The one-dimensional exponential model of Be²⁺

Two electrons on a continuous line repel by w(r) = exp(−r/2), in atomic units. A nucleus of charge 4 attracts each with v(x) = −4 exp(−|x|/2). E is the lowest singlet, and E′ the second singlet.

Bounds, including those on v and orbital energies, are rounded outwards (lower ones down, upper ones up). Gaps come from the printed numbers.

Cutting the line at ±8 with Neumann conditions can only lower E, and v ≥ −0.074 outside. With one or two electrons out there, their repulsion dropped and the rest bounded as below, the energy is at least −2.861 − 0.074 = −2.935 or −2 × 0.074 = −0.148. So a lower bound for |x| < 8 holds on the whole line, up to −2.935.

At the nucleus, v(0) = −4. Inside the cuts, orbitals 1 to 5 have energies of at least −2.861, −1.620, −0.999, −0.550, −0.283. Dropping w gives E ≥ −2 × 2.861 = −5.722.

A preliminary trial state gives E ≤ −5. Bazley's inequality w ≥ P[P(w + c)⁻¹P]⁻¹P − c holds for any projection P and shift c > 0. If P keeps the orbital products with energy under the cutoff −5 + c, all others stay at or above −5, and a finite matrix gives the bound. For the orbitals (1,1) alone, ⟨w⟩ ≈ 0.730 would become 1/0.8314 − 0.5 ≈ 0.703 at c = 0.5. The cutoff −4.5 keeps one singlet and gives −5.019. The best trial state's main configurations in the first eight orbitals have these uncertified weights.
orbitals | energy | in that matrix's lowest state | in the best trial state
(1,1) | −2 × 2.861 = −5.722 | 1.0000 | 0.9940
(1,3) | −2.861 − 0.999 = −3.860 | left out | 0.0037
(2,2) | −2 × 1.620 = −3.240 | left out | 0.0015
(1,5) | −2.861 − 0.283 = −3.144 | left out | 0.0002
all others | – | under 0.0005 | 0.0006

Rayleigh–Ritz with walls at ±8 gives upper bounds, and gaps are relative to w's effect, 0.718.
c | cutoff | Neumann states | lower | upper | gap | time
0.5 | −4.5 | 1 | −5.019 | −4.991 | 3.9% | 50 ms
1.5 | −3.5 | 3 | −5.0069 | −4.9976 | 1.3% | 40 ms
3 | −2 | 13 | −5.0046 | −5.0027 | 0.26% | 50 ms
5 | 0 | 47 | −5.00406 | −5.00345 | 0.085% | 60 ms
10 | 5 | 156 | −5.00387 | −5.00374 | 0.018% | 90 ms
30 | 25 | 580 | −5.003824 | −5.003812 | 0.0017% | 0.59 s
So −5.003824 ≤ E ≤ −5.003812. Removing one electron leaves Be³⁺ in [−2.86084, −2.86083], costing 2.142972 to 2.142994.

The same method encloses the other state.
state | bound without w (inside the cuts) | main orbitals and weight | lower | upper | minus E
second singlet | −4.481 | (1,2), 97% | −3.8665053 | −3.8664987 | [1.1373067, 1.1373253]

Heavier nuclei give:
nuclear charge | E | E′ − E
5 | [−6.59487, −6.59485] | [1.38394, 1.38397]
6 | [−8.21476, −8.21473] | [1.61307, 1.61311]
8 | [−11.51590, −11.51588] | [2.03546, 2.03550]